Two qubits with YY coupling, and two modes with longitudinal and quadrature coupling

With Pauli matrices X, Y, Z and untruncated oscillators a and b, in units of a's quantum,
H = 0.5(Z₁ + Z₂) − 0.25Y₁Y₂ + a†a + 0.5b†b + (0.4Z₁ + 0.2Z₂)(a + a†) + [0.4i(Y₁ − Y₂)b† + h.c.].
Bound the ground energy E from below, by sums of squares and by constraints on the ground state's moments.

Bounds are rounded outwards (lower ones down, upper ones up). Gaps and percentages come from the printed numbers, unless stated otherwise.

H is real and commutes with Z₁Z₂(−1)^(b†b). A Ritz state with up to 16 quanta gives E ≤ −1.57814755, which is S ≈ 0.547 below the uncoupled level at −1.031. Dropping the squares A†A with A = 0.4Z₁ + 0.2Z₂ + a and 0.5A†A with A = 0.8i(Y₁ − Y₂) + b leaves −0.84 + 0.5(Z₁ + Z₂) + 0.39Y₁Y₂ − 0.16Z₁Z₂, so E ≥ −2.0734, a gap of 0.91 S.

Any other squares A†A may be dropped too, if what remains acts on the qubits alone. Letting A combine a, a†, b, b† and qubit operators of the same symmetry gives −1.6610, closing 83% of that gap. Further terms in A, the best pair first, with the runners-up in brackets:
X₁b and X₁b†: −1.6272, 90% closed (in their place, the pair with X₁a would reach about −1.6272 and that with Y₁Y₂b −1.6306).
iZ₁Y₂b and iZ₁Y₂b†: −1.5981, 96% closed (in their place, the pair with iY₁b would reach about −1.6037 and that with Z₁a −1.6069).
Z₁a and Z₁a†: −1.5860, 98% closed (in their place, the pair with Z₁Z₂a would reach about −1.5865 and that with Z₂a −1.5912).
iY₁b and iY₁b†: −1.5836, 99% closed (in their place, the pair with Z₂a would reach about −1.5837 and that with Z₁X₂b −1.5839).
Z₁X₂b and Z₁X₂b†: −1.5808, 99% closed (in their place, the pair with X₂b would reach about −1.5811 and that with X₁Z₂b −1.5817).

Pruned and rounded, such a certificate is H = R + Σ Qᵢⱼvᵢ†vⱼ, with Q positive semidefinite and given by its lower triangle:
v = (1, Z₁, Z₂, iX₁Y₂, iY₁X₂, a, a†, X₁b, X₁b†),
Q = [0.381; 0.252, 0.38; 0.248, 0.245, 0.203; 0.302, 0.331, 0.235, 0.335; −0.273, −0.235, −0.205, −0.242, 0.215; −0.089, 0.312, 0.137, 0.095, −0.068, 0.971; 0.089, 0.088, 0.063, 0.095, −0.068, 0, 0.029; −0.162, −0.28, −0.129, −0.285, 0.132, −0.029, −0.085, 0.395; 0.162, 0.12, 0.129, 0.115, −0.132, 0.085, 0.029, 0, 0.105].
Expanding reproduces H's terms with oscillators, for example:
Z₁a: 0.312 + 0.088 = 0.4
Z₂a: 0.137 + 0.063 = 0.2
iY₁b: −0.28 − 0.12 = −0.4
iY₂b: 0.285 + 0.115 = 0.4
a†a: 0.971 + 0.029 = 1
b†b: 0.395 + 0.105 = 0.5
a: −0.089 + 0.089 = 0
X₁b: −0.162 + 0.162 = 0
iX₁Y₂a: −0.095 + 0.095 = 0
iY₁X₂a: 0.068 − 0.068 = 0
What remains is R = −1.648 − 0.004(Z₁ − Z₂) + 0.002Y₁Y₂ − 0.006Z₁Z₂, whose lowest eigenvalue gives E ≥ −1.656. This short version closes 84% of the first gap.

Allowing every A that is linear in the oscillators is the same as minimizing ⟨H⟩ over moments of degree 2 with all ⟨A†A⟩ ≥ 0, and gives −1.5794. An eigenstate also has ⟨[H, O]⟩ = 0, which that optimum violates. Of the most violated cases, these four gain most, with shares from unrounded bounds:
[H, iZ₁Y₂b] = −0.4Z₁ − 0.4iX₁Y₂ + 0.5X₁b + Z₁X₂b − 0.5iZ₁Y₂b + 0.4(Z₁X₂ab + Z₁X₂a†b) + 0.8i(X₁Y₂b² − X₁Y₂b†b) has the mean −0.0049. Imposed alone, it closes 1.5% of what is left.
[H, Z₁a] = −0.4 − 0.2Z₁Z₂ − Z₁a − 0.5iX₁Y₂a + 0.8(X₁ab − X₁b†a) has the mean 0.0052. Imposed alone, it closes 1.3% of what is left.
[H, iY₂b] = −0.4 + 0.4Y₁Y₂ + X₂b − 0.5iY₂b + 0.4(X₂ab + X₂a†b) has the mean 0.0034. Imposed alone, it closes 1.1% of what is left.
[H, Y₁Y₂a] = −0.4iX₁Y₂ − 0.2iY₁X₂ − i(X₁Y₂a + Y₁X₂a) − Y₁Y₂a − 0.8i(X₁Y₂a² + X₁Y₂a†a) − 0.4i(Y₁X₂a² + Y₁X₂a†a) has the mean −0.0056. Imposed alone, it closes under 1% of what is left.
A ground state has ⟨O†[H, O]⟩ ≥ 0 as well, since O cannot lower its energy. The cases that limit the fourth moments are
O = a²: ⟨0.8Z₁a†²a + 0.4Z₂a†²a + 2a†²a²⟩ ≤ 0.
O = ab: ⟨0.4i(Y₁a†b†a − Y₂a†b†a) + 0.4Z₁a†b†b + 0.2Z₂a†b†b + 1.5a†b†ab⟩ ≤ 0.
O = b²: ⟨0.8i(Y₁b†²b − Y₂b†²b) + b†²b²⟩ ≤ 0.

In the table O runs over the products whose commutator fits the degree, and ⟨Oᵢ†[H, Oⱼ]⟩ is a positive matrix.
constraints | moments | lower bound | gap/S | time
degree 2: squares | 65 | −1.5794 | 0.0023 | 20 ms
and [H, O] | 65 | −1.57872 | 0.0010 | 20 ms
and O†[H, O] | 65 | −1.57872 | 0.0010 | 40 ms
degree 4: squares alone | 291 | −1.5794 | 0.0023 | 0.2 s
and O†[H, O] for O = a², ab, b² | 291 | −1.57836 | 3.9e-4 | 0.1 s
and [H, O] | 291 | −1.578203 | 1.0e-4 | 0.2 s
and O†[H, O] | 291 | −1.57814758 | 5.5e-8 | 0.6 s
Squares of degree 4 alone gain nothing, as their quartic terms cannot cancel. The solver's residuals are bounded with the ground state's ‖aᵏψ‖ ≤ 0.6ᵏ and ‖bᵏψ‖ ≤ 1.6ᵏ, which follow from taking those powers for O. Maximizing ⟨H⟩ under the last row's constraints gives E ≤ −1.578122 with no trial state.

With ⟨H⟩ held below the Ritz bound, the sixth row encloses these moments of the equal mixture of ground states:
moment | first row's optimum (uncertified) | proved
⟨Z₁⟩ | −0.834 | [−0.8384, −0.8374]
⟨Z₂⟩ | −0.806 | [−0.809, −0.807]
⟨Y₁Y₂⟩ | −0.220 | [−0.220, −0.216]
⟨Z₁a⟩ | −0.461 | [−0.4627, −0.4618]
⟨Z₂a⟩ | −0.432 | [−0.435, −0.432]
⟨iY₁b⟩ | 0.490 | [0.480, 0.484]
⟨iY₂b⟩ | −0.536 | [−0.532, −0.527]
⟨a²⟩ | 0.271 | [0.2713, 0.2719]
⟨a†a⟩ | 0.257 | [0.2583, 0.2591]